Temple and Schur bounds for Ni₆ as a singly bridged pair of triangles

All 6 sites are Ni²⁺ (s = 1). H = Σ J Sᵢ·Sⱼ over 7 bonds (model values, cm⁻¹):
J = 10 on 1–2, 1–3, 4–5, 4–6, 5–6
J = 8 on 2–3
J = 3 on 3–4
Bound E(S), the lowest energy of total spin S, and find the ground state's spin.

Bounds are rounded outwards (lower ones down, upper ones up), and the squared elements w and the terms of Schur's sum are rounded up. Errors and differences come from the printed numbers.

With S(…) summing spins, H is H₀ = 8 S₂·S₃ + 10 S₁·S(2,3) + 10 S₄·S₆ + 10 S(4,6)·S₅ plus V = 3 S₃·S₄. If S(2,3), S(1,2,3), S(4,6) and S(4,5,6) have spins a, b, c and d, H₀ has Kambe's levels ε = −a(a+1) + 5 b(b+1) + 5 d(d+1) − 56. Also 3 S₃·S₄ ≥ −3×1×(1 + 1) = −6.

By Weyl, a sector's nth level is at least its nth ε − 6; ρ is this bound for n = 2. Its first Kambe state has ⟨H⟩ = η ≥ E, where each bond of V adds J × projection factors × the dot product of the groups it joins. V's squared elements w to other states follow from 6j symbols, and only nonzero ones are listed. Temple gives E ≥ η − Σw/(ρ − η) if η < ρ. The Schur complement gives E ≥ L if L < ρ and Σ w/(ε − 6 − L) ≤ η − L.

S = 0, 15 multiplets: (a, b, c, d) = (1, 0, 1, 0) at ε = −58, (2, 1, 0, 1) at −42, (2, 1, 1, 1) at −42, (2, 1, 2, 1) at −42, …
  η = −58 + 0 = −58, and ρ = −48.
  To (2, 1, 0, 1) at −42: w = 3²×5/27 < 1.66667
  To (2, 1, 1, 1) at −42: w = 3²×5/36 = 1.25
  To (2, 1, 2, 1) at −42: w = 3²×25/108 < 2.08334
  To (1, 1, 0, 1) at −38: w = 3²×1/9 = 1
  To (1, 1, 1, 1) at −38: w = 3²×1/12 = 0.75
  To (1, 1, 2, 1) at −38: w = 3²×5/36 = 1.25
  To (0, 1, 0, 1) at −36: w = 3²×4/27 < 1.33334
  To (0, 1, 1, 1) at −36: w = 3²×1/9 = 1
  To (0, 1, 2, 1) at −36: w = 3²×5/27 < 1.66667
  Temple: E ≥ −58 − 12.00002/10 ≥ −59.201.
  Schur: L = −58.897 works, as 1.66667/10.897 + 1.25/10.897 + 2.08334/10.897 + 1/14.897 + 0.75/14.897 + 1.25/14.897 + 1.33334/16.897 + 1/16.897 + 1.66667/16.897 ≤ 0.152948 + 0.114711 + 0.191185 + 0.067128 + 0.050346 + 0.08391 + 0.07891 + 0.059183 + 0.098638 = 0.896959 ≤ 0.897.

S = 1, 36 multiplets: (a, b, c, d) = (2, 1, 1, 0) at ε = −52, (1, 0, 0, 1) at −48, (1, 0, 1, 1) at −48, (1, 0, 2, 1) at −48, …
  η = −52 + 0 = −52, and ρ = −54.
  To (1, 0, 0, 1) at −48: w = 3²×5/81 < 0.5556
  To (1, 0, 1, 1) at −48: w = 3²×5/108 < 0.4167
  To (1, 0, 2, 1) at −48: w = 3²×25/324 < 0.6945
  To (2, 1, 0, 1) at −42: w = 3²×1/4 = 2.25
  To (2, 1, 1, 1) at −42: w = 3²×3/16 = 1.6875
  To (2, 1, 2, 1) at −42: w = 3²×5/16 = 2.8125
  To (1, 1, 0, 1) at −38: w = 3²×5/108 < 0.4167
  To (1, 1, 1, 1) at −38: w = 3²×5/144 = 0.3125
  To (1, 1, 2, 1) at −38: w = 3²×25/432 < 0.5209
  To (2, 2, 0, 1) at −22: w = 3²×1/12 = 0.75
  To (2, 2, 1, 1) at −22: w = 3²×1/16 = 0.5625
  To (2, 2, 2, 1) at −22: w = 3²×5/48 = 0.9375
  To (1, 2, 0, 1) at −18: w = 3²×1/324 < 0.02778
  To (1, 2, 1, 1) at −18: w = 3²×1/432 < 0.02084
  To (1, 2, 2, 1) at −18: w = 3²×5/1296 < 0.03473
  Temple fails, as η ≥ ρ.
  Schur: L = −54.943 works, as 0.5556/0.943 + 0.4167/0.943 + 0.6945/0.943 + 2.25/6.943 + 1.6875/6.943 + 2.8125/6.943 + 0.4167/10.943 + 0.3125/10.943 + 0.5209/10.943 + 0.75/26.943 + 0.5625/26.943 + 0.9375/26.943 + 0.02778/30.943 + 0.02084/30.943 + 0.03473/30.943 ≤ 0.5892 + 0.4419 + 0.7365 + 0.3241 + 0.2431 + 0.4051 + 0.0381 + 0.0286 + 0.0477 + 0.0279 + 0.0209 + 0.0348 + 0.0009 + 0.0007 + 0.0012 = 2.9407 ≤ 2.943.

Diagonalization certifies −58.67817 ≤ E(0) ≤ −58.67816. Errors from that upper end, relative to η − E ≈ −58 + 58.67816 = 0.67816, with Schur and Ritz keeping the lowest Kambe states exactly:
  Weyl: ≥ −64 (785%)
  Temple: ≥ −59.201 (77%)
  1 state: ≥ −58.897 (32%), ≤ −58 (100%)
  4 states: ≥ −58.755 (11%), ≤ −58.354 (48%)
  7 states: ≥ −58.749 (10%), ≤ −58.478 (30%)
  10 states: ≥ −58.67825 (0.013%), ≤ −58.6755 (0.39%)
  14 states: ≥ −58.67817 (<0.01%), ≤ −58.67816 (<0.01%)
With the true second level, about −47.0774, in place of ρ, Temple's formula would give −58 − 12.00002/10.9226 ≈ −59.099, an error of 62%.

For other spins Weyl gives E(2) ≥ −48 from (2, 1, 0, 1), E(3) ≥ −28 from (2, 1, 1, 2), E(4) ≥ −8 from (2, 2, 1, 2), and no less for the rest. So S = 0 is lowest, by between −54.943 + 58.67816 = 3.73516 and −52 + 58.67817 = 6.67817 cm⁻¹.